Glauber dynamics of the Ising antiferromagnet in a field on the triangular lattice with a site on every edge

Every site of the triangular lattice with a site on every edge (each corner site has 6 neighbours; each edge site has 2 neighbours) has a spin + or −. A configuration's weight has a factor 1/2 per bond with equal spins and 5 per +. At rate 1 each site is redrawn given the rest. Bound the generator's least nonzero decay rate Δ, for all large periodic systems whose sides are multiples of 6 cells.

All bounds and ranges are rounded outwards (lower limits down, upper ones up). The percentage width comes from the printed bounds.

Dobrushin's bound. A one-site difference between two coupled copies heals at rate 1. It spreads to a neighbour no faster than its influence, the total variation by which it changes that neighbour's law. So Δ ≥ 1 − Σ influence. Throughout, outside neighbours are treated as independent, even if shared or adjacent, which only adds cases. A site's law, as one neighbour (the partner) changes, with one row for each value of its odds:
other neighbours | odds +:− without the partner | P(+) if the partner is +, − | influence
corner site:
+++++ | 5:32 | 5/69, 5/21 | 80/483
++++− | 5:8 | 5/21, 5/9 | 20/63
+++−− | 5:2 | 5/9, 5/6 | 5/18
++−−− | 10:1 | 5/6, 20/21 | 5/42
+−−−− | 40:1 | 20/21, 80/81 | 20/567
−−−−− | 160:1 | 80/81, 320/321 | 80/8667
edge site:
+ | 5:2 | 5/9, 5/6 | 5/18
− | 10:1 | 5/6, 20/21 | 5/42
Here weighting corner and edge sites 5:3 multiplies each term by the neighbour's weight over the site's, and 1 − max((18/5)·5/18, (10/3)·20/63) is about −0.058, so it fails.

Pairs. Minus the generator is a sum H of projectors hₓ = 1 − (conditional average over site x), which commute unless adjacent, so H² ≥ H + Σ{h,h′} over bonds. Also {h,h′} ≥ −c(th + h′/t) for any t > 0, with c the two sites' maximal correlation given the rest. The largest distinct values:
their odds without each other | joint weights | c²
5:32, 5:2 | [[25,20], [320,64]] | 4800²/(45·384·345·84) = 0.0460
5:32, 10:1 | [[25,5], [320,16]] | 1200²/(30·336·345·21) = 0.0197
5:8, 5:2 | [[25,20], [80,16]] | 1200²/(45·96·105·36) = 50/567
5:8, 10:1 | [[25,5], [80,4]] | 300²/(30·84·105·9) = 50/1323
5:2, 5:2 | [[25,20], [20,4]] | 300²/(45·24·45·24) = 25/324
5:2, 10:1 | [[25,5], [20,1]] | 75²/(30·21·45·6) = 25/756
So c ≤ 0.297. Then weighting corner and edge sites 7:4 multiplies each term by the neighbour's weight over the site's, and 1 − max((24/7)·0.297, (7/2)·0.297) is about −0.040, so it fails.

The coefficient of h may depend on the other sites, which h leaves alone. An exact check shows {h,h′} + ah + a′h′ ≥ 0 with these a, listed by the site's odds without its partner, for partner +, −:
corner site: 5:32 → 0.142, −0.017; 5:8 → 0.173, 0.135; 5:2 → 0.145, 0.216; 10:1 → 0.067, 0.204; 40:1 → 0.016, 0.17; 160:1 → 0, 0.141
edge site: 5:2 → 0.424, 0.67; 10:1 → 0.178, 0.424
Over its bonds, a site's a add up, for example, to 6·0.142 = 0.852 amid ++++++ (corner); −0.017 + 5·0.173 = 0.848 amid +++++− (corner); 2·0.135 + 4·0.145 = 0.85 amid ++++−− (corner); 3·0.216 + 3·0.067 = 0.849 amid +++−−− (corner); 2·0.424 = 0.848 amid ++ (edge); 0.67 + 0.178 = 0.848 amid +− (edge); 2·0.424 = 0.848 amid −− (edge). The largest possible sum is 0.852, so Δ ≥ 0.148.

Clusters. A semidefinite program shares the products in H² among the bonds and the connected sets of k sites, so that each set's Σb{h,h′} + Σah is ≥ 0 for every boundary. Then Δ ≥ 1 − Σa, summed over the sets that contain a site.
k | shapes | boundary cases | Δ ≥ (each a constant) | Δ ≥ (each a depends on the neighbours) | unknowns in the latter | seconds
2 | 1 | 12 | fails (≈ −0.029) | 0.152 | 16 | 0.03
3 | 2 | 48 | 0.146 | 0.219 | 54 | 0.1
4 | 2 | 88 | 0.162 | 0.232 | 84 | 1
5 | 4 | 259 | 0.169 | 0.243 | 158 | 18
Without the positive products of non-neighbours, k = 5 gives 0.174.

Upper bound. Δ ≤ ⟨H²⟩/⟨H⟩ for any test function. Take Σεₓuₓ, with u = 1, −1 on +, − and ε alternating in sign, of size 3:2 on corner and edge sites. With dₓ = hₓuₓ, the ratio is 1 + 2Σ_bonds Re(ε*ε′)⟨dd′⟩/Σ_sites |ε|²⟨d²⟩. Each average lies between its extremes over all boundary conditions of a surrounding patch:
patch | ⟨d²⟩ corner | ⟨d²⟩ edge | ⟨dd′⟩ | Δ ≤
8 sites (0.03 s) | 0.429 to 0.61 | 0.27 to 0.755 | 0.057 to 0.169 | 0.718
10 sites (0.03 s) | 0.438 to 0.61 | 0.28 to 0.732 | 0.059 to 0.163 | 0.703
14 sites (0.05 s) | 0.454 to 0.609 | 0.301 to 0.516 | 0.064 to 0.114 | 0.606
20 sites (1 s) | 0.463 to 0.605 | 0.311 to 0.513 | 0.068 to 0.113 | 0.578
Per cell, the last is 1 + (−72·0.068)/(9·0.605 + 12·0.513). So 0.243 ≤ Δ ≤ 0.578, a width of 58% of the upper bound.